Seven quantum particles joined as a network of 13 bonds: bounds from springs

Seven distinguishable particles of mass 1 move in the one-dimensional continuum at zero total momentum. They are bonded along 15, 17, 25, 26, 27, 34, 36, 37, 45, 46, 47, 56, 67, and H = Σpᵢ²/2mᵢ + Σ_bonds v(r), with ħ = 1. Bound the ground-state energy E for v = ln r and v = r.

Bounds are rounded outwards (lower ones down, upper ones up), and the constants in their formulas in the safe direction. Percentages come from the printed numbers.

If the kinetic energy is at least Σap², with each p conjugate to its bond, then E is at least the sum of the lowest levels e(a) of ap² + v. The naive split divides each particle's 1/2m equally among its bonds. Any springs kr²/2 on the bonds give a split that wastes nothing: if their ground state has ⟨r²⟩ = (1/2)D on a bond, then a = kD²/2 and p = Σₗ⟨rₗ·r⟩pₗ/⟨r²⟩ (optimized Hall–Post). In the tables D, a and e are rounded down in turn, and sums count each bond of a row. For k = 1 the normal modes' z = ω² solve (z − 5)(z⁵ − 21z⁴ + 168z³ − 636z² + 1135z − 763) = 0, and are 1.87, 2.64, 3.93, 5, 5.94, 6.61, so Σω = ΣD ≈ 12.22.
bonds | naive a | D | a
15 | 1/4 + 1/8 = 3/8 | 1.081098 | 0.584386
17 | 1/4 + 1/10 = 7/20 | 1.063365 | 0.565372
25 | 1/6 + 1/8 = 7/24 | 0.975861 | 0.476152
26 | 1/6 + 1/10 = 4/15 | 0.932239 | 0.434534
27 | 1/6 + 1/10 = 4/15 | 0.948117 | 0.449462
34 | 1/6 + 1/8 = 7/24 | 0.958833 | 0.459680
36 | 1/6 + 1/10 = 4/15 | 0.933203 | 0.435433
37 | 1/6 + 1/10 = 4/15 | 0.936095 | 0.438136
45 | 1/8 + 1/8 = 1/4 | 0.936095 | 0.438136
46 | 1/8 + 1/10 = 9/40 | 0.864262 | 0.373474
47 | 1/8 + 1/10 = 9/40 | 0.877533 | 0.385032
56 | 1/8 + 1/10 = 9/40 | 0.884182 | 0.390888
67 | 1/10 + 1/10 = 1/5 | 0.830154 | 0.344577

For v = ln r, scaling gives e(a) ≥ −0.529838 + (ln a)/2. The best springs obey k ∝ 1/D, solved by iteration (0.07 s) and rounded.
bond | naive e | e at k = 1 | tuned k | D | a | e
15 | −1.0203 | −0.7985 | 0.68 | 1.27489 | 0.55261 | −0.8264
17 | −1.0548 | −0.8150 | 0.7 | 1.24363 | 0.54131 | −0.8368
25 | −1.1460 | −0.9009 | 0.81 | 1.07133 | 0.46483 | −0.9129
26 | −1.1908 | −0.9466 | 0.87 | 0.99796 | 0.43322 | −0.9481
27 | −1.1908 | −0.9297 | 0.84 | 1.02736 | 0.44329 | −0.9367
34 | −1.1460 | −0.9185 | 0.84 | 1.02907 | 0.44477 | −0.9350
36 | −1.1908 | −0.9456 | 0.87 | 0.99403 | 0.42982 | −0.9521
37 | −1.1908 | −0.9425 | 0.86 | 1.00442 | 0.43380 | −0.9475
45 | −1.2230 | −0.9425 | 0.86 | 1.00700 | 0.43604 | −0.9449
46 | −1.2757 | −1.0223 | 0.96 | 0.90061 | 0.38932 | −1.0016
47 | −1.2757 | −1.0071 | 0.94 | 0.92483 | 0.40199 | −0.9856
56 | −1.2757 | −0.9996 | 0.92 | 0.94335 | 0.40935 | −0.9765
67 | −1.3346 | −1.0626 | 1 | 0.86722 | 0.37603 | −1.0189
Summing over bonds gives E ≥ −15.5150 (naive), −12.2314 (k = 1) and −12.2230 (tuned k). Parabolas α + 5.33 kr²/2 that touch v lie above it, so envelope theory gives Σα + (1/2)Σω ≤ −16.3427 + 5.6323 × √5.33, and E ≤ −3.3395. A Gaussian with variances sD has ⟨H⟩ ≤ 1.4081/s + 6.5 ln s − 8.1547, so E ≤ −11.5968 at s = 0.217. Write it as exp(−ρ²/4s). Any function of this hyperradius ρ sees at most −0.93874∇² + 13 ln ρ − 18.658 in 6 dimensions, the operator that reproduces those terms, so E ≤ −11.7642.
Thus −12.2230 ≤ E ≤ −11.7642. Relative to ⟨T⟩ = 6.5, the three splits fall short by 58%, 7.2% and 7.1%, and the envelope misses by 130%. Tuning the springs closes 2% of the gap left at k = 1.

For v = r, scaling gives e(a) ≥ 1.01879 a^(1/3). The best springs obey k ∝ 1/√D, solved by iteration (0.06 s) and rounded.
bond | naive e | e at k = 1 | tuned k | D | a | e
15 | 0.734 | 0.85176 | 0.86 | 1.155370 | 0.573998 | 0.84668
17 | 0.717 | 0.84242 | 0.86 | 1.134703 | 0.553646 | 0.83655
25 | 0.675 | 0.79554 | 0.91 | 1.016764 | 0.470383 | 0.79232
26 | 0.655 | 0.77165 | 0.94 | 0.960695 | 0.433779 | 0.77121
27 | 0.655 | 0.78039 | 0.93 | 0.981403 | 0.447865 | 0.77947
34 | 0.675 | 0.78626 | 0.92 | 0.990558 | 0.451354 | 0.78149
36 | 0.655 | 0.77219 | 0.94 | 0.959906 | 0.433067 | 0.77079
37 | 0.655 | 0.77378 | 0.94 | 0.965176 | 0.437835 | 0.77360
45 | 0.641 | 0.77378 | 0.94 | 0.966044 | 0.438623 | 0.77407
46 | 0.619 | 0.73367 | 0.98 | 0.880999 | 0.380318 | 0.73813
47 | 0.619 | 0.74116 | 0.97 | 0.898707 | 0.391722 | 0.74543
56 | 0.619 | 0.74490 | 0.96 | 0.910048 | 0.397529 | 0.74910
67 | 0.595 | 0.71424 | 1 | 0.846444 | 0.358233 | 0.72355
Summing over bonds gives E ≥ 8.514 (naive), 10.08174 (k = 1) and 10.08239 (tuned k). Parabolas α + 1.77 kr²/2 that touch v lie above it, so envelope theory gives Σα + (1/2)Σω ≤ 3.937 + 5.898 × √1.77, and E ≤ 11.784. A Gaussian with variances sD has ⟨H⟩ ≤ 1.47434/s + 10.2291 √s, so E ≤ 10.136 at s = 0.436. Functions of its hyperradius see at most −0.982894∇² + 4.35288 ρ in 6 dimensions, so E ≤ 10.119.
Thus 10.08239 ≤ E ≤ 10.119. Relative to the best upper bound, the three splits fall short by 16%, 0.37% and 0.36%, and the envelope misses by 16%. Tuning the springs closes 2% of the gap left at k = 1.